Freezing one spin at a time: a lower bound for the dication of [8]dendralene in the Hubbard model

The neutral parent is C₁₆H₁₈, with the SMILES C=CC(=C)C(=C)C(=C)C(=C)C(=C)C(=C)C=C. Its 16 carbons, numbered in that order, have one π orbital each, and the 15 bonds are 1–2–3–4, 5–6, 7–8, 9–10, 11–12, 13–14, 15–16, 3–5, 5–7, 7–9, 9–11, 11–13 and 13–15. The Hamiltonian is H = −t Σ hᵢⱼ + U Σ nᵢ↑nᵢ↓, where hᵢⱼ = Σσ (c†ᵢσ cⱼσ + h.c.) hops along a bond. Here t = 1 and U = 6, so energies are in units of t.

We bound E₀, the lowest energy of this finite lattice model with 14 π electrons, from below using only 16×16 matrices.

Bounds are rounded outwards (lower ones down, upper ones up), unless marked “about”. Gaps and percentages come from the printed numbers.

The Hückel levels are ±2.3119, ±2.0257, ±1.6180, ±1.1886, ±0.8413, ±0.6180, ±0.4936 and ±0.4325, so 14 free electrons close a shell below a gap of 0.0611. Minimizing the one-body part and the interaction separately gives about −18.19. From above, the best determinant found, with Sᶻ = 1, gives −6.725 and a matrix-product state of bond dimension 200 gives E₀ ≤ −8.911, a correlation energy of 2.186.

Every multiplet has a state with seven electrons of each spin. Write H = H↑ + H↓, where H↑ has the up spins' one-body terms and half of the interaction. The down electrons don't move in H↑ (a Falicov–Kimball model), so its minimum is found by freezing them on seven atoms, raising those by 3, and filling the lowest seven levels. H↓ has the same minimum. There are 11,440 patterns, in 5,720 symmetry classes, and all were bounded in interval arithmetic in 0.7 s. These are the lowest eight and the highest two. A bond is cut if just one of its ends holds a frozen electron.

frozen on | equivalent patterns | bonds cut | moving electrons there | energy ≥
{1, 6, 10, 11, 12, 14, 15} | 2 | 8 | 0.48 | −5.3820
{1, 3, 4, 6, 10, 14, 15} | 2 | 8 | 0.49 | −5.3729
{1, 6, 7, 8, 10, 14, 15} | 2 | 8 | 0.48 | −5.3719
{1, 2, 4, 5, 8, 12, 16} | 2 | 8 | 0.46 | −5.3526
{1, 4, 6, 8, 12, 13, 16} | 2 | 9 | 0.49 | −5.3521
{1, 3, 6, 8, 10, 12, 16} | 2 | 9 | 0.49 | −5.3505
{1, 3, 4, 6, 10, 12, 16} | 2 | 7 | 0.45 | −5.3477
{1, 4, 6, 8, 9, 12, 16} | 2 | 9 | 0.49 | −5.3424
{2, 3, 5, 7, 11, 13, 15} | 2 | 9 | 0.77 | −3.4373
{2, 3, 5, 7, 9, 11, 13} | 2 | 8 | 0.79 | −3.3556

With {1, 6, 10, 11, 12, 14, 15} frozen, the filled levels are −2.095, −1.526, −0.928, −0.400, −0.211, −0.138 and −0.083, and the next is 1.263. Before rounding, the filled levels add up to the table's first energy, so E₀ ≥ 2×(−5.3820) = −10.7640. That closes 80% of the distance from −18.19 to the upper bound and leaves 85% of the correlation energy.

Nothing yet makes the frozen and the moving electrons share one density, as the two spins do at Sᶻ = 0 in any multiplet. Adding Σ wᵢ(nᵢ↑ − nᵢ↓) to H↑ and subtracting it from H↓ leaves H unchanged, and keeps the halves mirror images. A moving electron now pays wᵢ and a frozen one −wᵢ. The table gives mean densities per spin and atom for the pattern above, each rounded on its own, and tuned values of w, with w₁ = 0.

equivalent atoms | frozen | moving | trial state | w
1, 16 | 1/2 | 0.50 | 0.47 | 0
2, 15 | 1/2 | 0.46 | 0.46 | 0.1
3, 13 | 0 | 0.65 | 0.40 | 0.17
4, 14 | 1/2 | 0.41 | 0.45 | −0.03
5, 11 | 1/2 | 0.42 | 0.39 | 0.16
6, 12 | 1 | 0.03 | 0.44 | −0.02
7, 9 | 0 | 0.62 | 0.43 | 0.16
8, 10 | 1/2 | 0.40 | 0.46 | −0.02

lowest patterns now | bonds cut | filled levels' sum ≥ | Σw over the pattern | energy ≥
{2, 3, 6, 7, 8, 10, 13} | 10 | −4.4465 | 0.54 | −4.9865
{2, 3, 6, 7, 8, 10, 14} | 8 | −4.6456 | 0.34 | −4.9856
{3, 6, 7, 8, 10, 11, 13} | 11 | −4.3855 | 0.6 | −4.9855
{1, 2, 4, 5, 10, 13, 15} | 9 | −4.5025 | 0.48 | −4.9825
{2, 3, 8, 9, 10, 12, 13} | 10 | −4.4420 | 0.54 | −4.9820
{1, 8, 9, 10, 12, 13, 15} | 8 | −4.6096 | 0.37 | −4.9796

So E₀ ≥ 2×(−4.9865) = −9.9730, and the gap shrinks by 43%, to 49% of the correlation energy. For other U and electron numbers N the same steps give:

U | N | a lowest pattern at w = 0 | bonds cut | E₀ ≥ | with tuned w | E₀ ≤ (determinant)
−4 | 14 | {1, 3, 6, 7, 10, 11, 15} | 14 | −37.341 | −37.291 | −34.514
0.5 | 14 | {4, 6, 7, 8, 10, 12, 14} | 7 | −16.930 | −16.856 | −16.648
2 | 14 | {1, 3, 4, 6, 10, 14, 15} | 8 | −14.119 | −13.877 | −12.264
4 | 14 | {1, 3, 4, 6, 10, 14, 15} | 8 | −11.994 | −11.414 | −8.531
8 | 14 | {1, 6, 10, 11, 12, 14, 15} | 8 | −9.983 | −9.145 | −5.761
16 | 14 | {1, 3, 4, 6, 10, 12, 16} | 7 | −8.694 | −7.889 | −4.602
6 | 12 | {4, 6, 8, 10, 12, 14} | 6 | −13.306 | −11.862 | −8.251
6 | 16 | {1, 3, 6, 7, 10, 11, 14, 15} | 15 | −7.759 | −7.759 | −4.817